A four-state model of the N1–C2 spin correlation in formamidinium, bounded by hand

Formamidinium, CH₅N₂⁺, is the planar all-trans zigzag NH₂–CH–NH₂, numbered 1 to 3 in that order. Its chain bonds lie in the yz plane at ±30° to +y, with the even atoms towards +z, and all its angles are 120°. Its bonds, and their symmetric copies, are N1–C2 = 1.32, N–H = 1.01 and C–H = 1.09 Å. Take the Coulomb Hamiltonian Ĥ of 4 π electrons (20 more are frozen) in 3 orbitals: π₁² π₂² of Hartree–Fock (RHF) in cc-pVDZ, and the virtual π combination closest to the STO-3G space. A is the N1–C2 spin correlation, the scalar product of the π spins on the two atoms, averaged over its C₂v images. Atomic orbitals are the valence STO-3G functions, projected on the active orbitals and Löwdin-orthogonalized.

Keep only the RHF determinant Φ and the normalized parts π₁² → π₃² of ĤΦ, π₁ → π₃ of AΦ and π₂² → π₃² of ĤΦ. In that order, rounding defines a finite model. With rows separated by semicolons, the energy above Φ's, in 0.01 Eh, is
H = [0, 10, 0, 8; 10, 100, −10, 16; 0, −10, 56, −15; 8, 16, −15, 88],
and A = −0.1676 + 0.01B, with
B = [0, 17, 8, 0; 17, 0, −8, 0; 8, −8, 13, 0; 0, 0, 0, 17].
Enclose ⟨B⟩ in the lowest eigenvector ψ of H, whose eigenvalue is E₀. Bounds are rounded outwards.

The bounds on s² and 2sΔ, and the second proof's energy U, are rounded up before they are used. Widths and the percentage come from the printed numbers.

Without its first row and column, H has Gershgorin discs that start at 100 − 10 − 16 = 74, 56 − 10 − 15 = 31 and 88 − 16 − 15 = 57. By interlacing, its second eigenvalue is at least β = 31. The discs of B give −25 ≤ B ≤ 29. A trial vector with mean energy U and variance σ² is within an angle of ψ whose sine s obeys s² ≤ σ²/(σ² + (β − U)²). If B has mean b and variance Δ² in it, splitting ψ along and across it gives b − 2sΔ − s²(b + 25) ≤ ⟨B⟩ ≤ b + 2sΔ + s²(29 − b).

Φ itself has U = b = 0, σ² = 10² + 8² = 164 and Δ² = 17² + 8² = 353. So s² ≤ 164/(164 + 31²) ≈ 0.146, 2sΔ ≤ 14.4, and ⟨B⟩ lies in [−19, 19].

First-order perturbation theory gives (1, −10/100, 0/56, −8/88), and 20 times that rounds to v = (20, −2, 0, −2). Then v·v = 408, Hv = (−36, −32, 50, −48) and Bv = (−34, 340, 176, −34), so U = −560/408 ≈ −1.3725, σ² = 7124/408 − U² ≈ 15.577, b = −1292/408 ≈ −3.167 and Δ² = 148888/408 − b² ≈ 354.9. So s² ≤ 15.577/(15.577 + 32.373²) ≈ 0.0147, 2sΔ ≤ 4.57, and ⟨B⟩ lies in [−8.1, 1.9].

Correcting each entry but the first by its residual over H_ii − U gives (20, −2 + 34.7/101.4, −50/57.4, −2 + 50.7/89.4), and 5 times that rounds to v = (100, −8, −4, −7). Then v·v = 10129, Hv = (−136, 128, −39, 116) and Bv = (−168, 1732, 812, −119), so U = −15280/10129 ≈ −1.50854, σ² = 49857/10129 − U² ≈ 2.6465, b = −33071/10129 ≈ −3.265 and Δ² = 3701553/10129 − b² ≈ 354.8. So s² ≤ 2.6465/(2.6465 + 32.509²) ≈ 0.00250, 2sΔ ≤ 1.89, and ⟨B⟩ lies in [−5.3, −1.2].

A second proof needs no gap. If H + λB − L is positive, its mean in ψ gives λ⟨B⟩ ≥ L − E₀ ≥ L − U, with U = −1.508 from the last v. Each L is just under the lowest eigenvalue of H + λB, found numerically, at the best of 12 round λ of each sign. For λ = 0.1 and L = −1.926 that matrix is [1.926, 11.7, 0.8, 8; 11.7, 101.926, −10.8, 16; 0.8, −10.8, 59.226, −15; 8, 16, −15, 91.626]. Eliminating from the last row up, exactly but shown rounded, leaves [1.2275, 10.303, 2.1097; 10.303, 99.132, −8.1807; 2.1097, −8.1807, 56.7704], then [1.1491, 10.607; 10.607, 97.9532], and finally 1.1491 − 10.607²/97.9532 ≈ 0.0005. All pivots are positive, so ⟨B⟩ ≥ (−1.926 + 1.508)/0.1 = −4.18.

For λ = −0.1 and L = −1.227 that matrix is [1.227, 8.3, −0.8, 8; 8.3, 101.227, −9.2, 16; −0.8, −9.2, 55.927, −15; 8, 16, −15, 87.527]. Eliminating from the last row up, exactly but shown rounded, leaves [0.4958, 6.8376, 0.571; 6.8376, 98.3022, −6.458; 0.571, −6.458, 53.3564], then [0.4897, 6.9067; 6.9067, 97.5205], and finally 0.4897 − 6.9067²/97.5205 ≈ 0.0005. All pivots are positive, so ⟨B⟩ ≤ (−1.227 + 1.508)/(−0.1) = −2.81.

The second proof's interval is 3.0 times narrower than the first proof's best. Together they put ⟨B⟩ in [−4.18, −2.81], and this model's ⟨A⟩ in [−0.2094, −0.1957]. Diagonalization (uncertified) gives E₀ = −1.531, a second eigenvalue of 50.0 against β = 31, and ⟨B⟩ = −3.498, of whose size the width is 39%. With all ¹A₁ states of these orbitals, ⟨A⟩ would be −0.201; the bounds cover neither the truncation nor the rounding.